Testing six moments of three qubits

X, Y, Z are Pauli matrices. Does any state have these means?
  (a) ⟨X₁Z₂⟩ = −0.5, ⟨X₁Z₃⟩ = −0.1, ⟨Y₂Y₃⟩ = −0.9, ⟨Y₁Z₂Y₃⟩ = 0.5, ⟨Z₁X₂Z₃⟩ = −0.5, ⟨Z₁Z₂X₃⟩ = 0.3
  (b) ⟨X₁Z₂⟩ = −0.8, ⟨X₁Z₃⟩ = −0.4, ⟨Y₂Y₃⟩ = 0, ⟨Y₁Z₂Y₃⟩ = 0.4, ⟨Z₁X₂Z₃⟩ = 0.8, ⟨Z₁Z₂X₃⟩ = −0.2
  (c) ⟨X₁Z₂⟩ = −0.2, ⟨X₁Z₃⟩ = 0.2, ⟨Y₂Y₃⟩ = 1, ⟨Y₁Z₂Y₃⟩ = 0, ⟨Z₁X₂Z₃⟩ = 0.6, ⟨Z₁Z₂X₃⟩ = 0.9
  (d) ⟨X₁Z₂⟩ = −0.7, ⟨X₁Z₃⟩ = −0.3, ⟨Y₂Y₃⟩ = −0.1, ⟨Y₁Z₂Y₃⟩ = 0, ⟨Z₁X₂Z₃⟩ = 0.5, ⟨Z₁Z₂X₃⟩ = 0.3

(a) For A = x₁·iY₁X₃ + x₂·X₂X₃ + x₃·X₁Z₃ + x₄·Z₂Z₃ + x₅·iZ₁Y₃ with real x, every state has ⟨A†A⟩ = xᵀMx ≥ 0. Here Mᵢⱼ is the real part of ⟨Oᵢ†Oⱼ⟩, for the operators O in A:
  M₁₁ = 1; M₁₂ = 0; M₁₃ = 0; M₁₄ = −⟨Y₁Z₂Y₃⟩; M₁₅ = −⟨X₁Z₃⟩
  M₂₂ = 1; M₂₃ = 0; M₂₄ = −⟨Y₂Y₃⟩; M₂₅ = −⟨Z₁X₂Z₃⟩
  M₃₃ = 1; M₃₄ = ⟨X₁Z₂⟩; M₃₅ = 0
  M₄₄ = 1; M₄₅ = ⟨Z₁Z₂X₃⟩
  M₅₅ = 1
With the given numbers, M = [[1, 0, 0, −0.5, 0.1], [0, 1, 0, 0.9, 0.5], [0, 0, 1, −0.5, 0], [−0.5, 0.9, −0.5, 1, 0.3], [0.1, 0.5, 0, 0.3, 1]]. No principal 2 × 2 minor is negative. Completing squares,
  10xᵀMx = (5/2)(2x₃ − x₄)² + (1/10)(10x₁ − 5x₄ + x₅)² + (1/10)(10x₂ + 9x₄ + 5x₅)² + (1/185)(−5x₄ + 37x₅)² − (1197/370)x₄².

The squared forms are independent, so a negative coefficient makes xᵀMx negative for some x, and no state has these means. For example, A = iY₁X₃ − X₂X₃ + X₁Z₃ + 2Z₂Z₃ demands 7 − 4⟨Y₁Z₂Y₃⟩ + 4⟨Y₂Y₃⟩ + 4⟨X₁Z₂⟩ ≥ 0, but 7 − 4·0.5 + 4·(−0.9) + 4·(−0.5) = −0.6.

(b) With the given numbers, M = [[1, 0, 0, −0.4, 0.4], [0, 1, 0, 0, −0.8], [0, 0, 1, −0.8, 0], [−0.4, 0, −0.8, 1, −0.2], [0.4, −0.8, 0, −0.2, 1]]. Completing squares,
  5xᵀMx = (1/5)(5x₂ − 4x₅)² + (1/5)(5x₃ − 4x₄)² + (1/5)(5x₁ − 2x₄ + 2x₅)² + (1/25)(5x₄ − x₅)² + (24/25)x₅².

No square has a negative coefficient, which proves nothing by itself. But the means are those of |↑↑↑⟩ − |↑↑↓⟩ + |↑↓↑⟩ + |↑↓↓⟩ − 2|↓↑↑⟩ + |↓↓↑⟩ + |↓↓↓⟩ (with Z = 1 on ↑), of squared norm 10.

(c) With the given numbers, M = [[1, 0, 0, 0, −0.2], [0, 1, 0, −1, −0.6], [0, 0, 1, −0.2, 0], [0, −1, −0.2, 1, 0.9], [−0.2, −0.6, 0, 0.9, 1]]. Completing squares,
  10xᵀMx = (2/5)(5x₁ − x₅)² + (2/5)(5x₃ − x₄)² + (2/5)(5x₂ − 5x₄ − 3x₅)² + (3/2)(x₄ + 2x₅)² − (19/10)x₄².

No state has these means: A = X₂X₃ + 2Z₂Z₃ − iZ₁Y₃ demands 6 − 4⟨Y₂Y₃⟩ + 2⟨Z₁X₂Z₃⟩ − 4⟨Z₁Z₂X₃⟩ ≥ 0, but 6 − 4 + 2·0.6 − 4·0.9 = −0.4.

(d) With the given numbers, M = [[1, 0, 0, 0, 0.3], [0, 1, 0, 0.1, −0.5], [0, 0, 1, −0.7, 0], [0, 0.1, −0.7, 1, 0.3], [0.3, −0.5, 0, 0.3, 1]]. Completing squares,
  10xᵀMx = (1/10)(10x₁ + 3x₅)² + (1/10)(10x₃ − 7x₄)² + (1/10)(10x₂ + x₄ − 5x₅)² + (1/20)(10x₄ + 7x₅)² + (83/20)x₅².

The means pass, and are those of 2|↑↑↑⟩ + 2|↑↑↓⟩ − |↑↓↓⟩ − |↓↑↑⟩ − |↓↑↓⟩ − 3|↓↓↓⟩, of squared norm 20.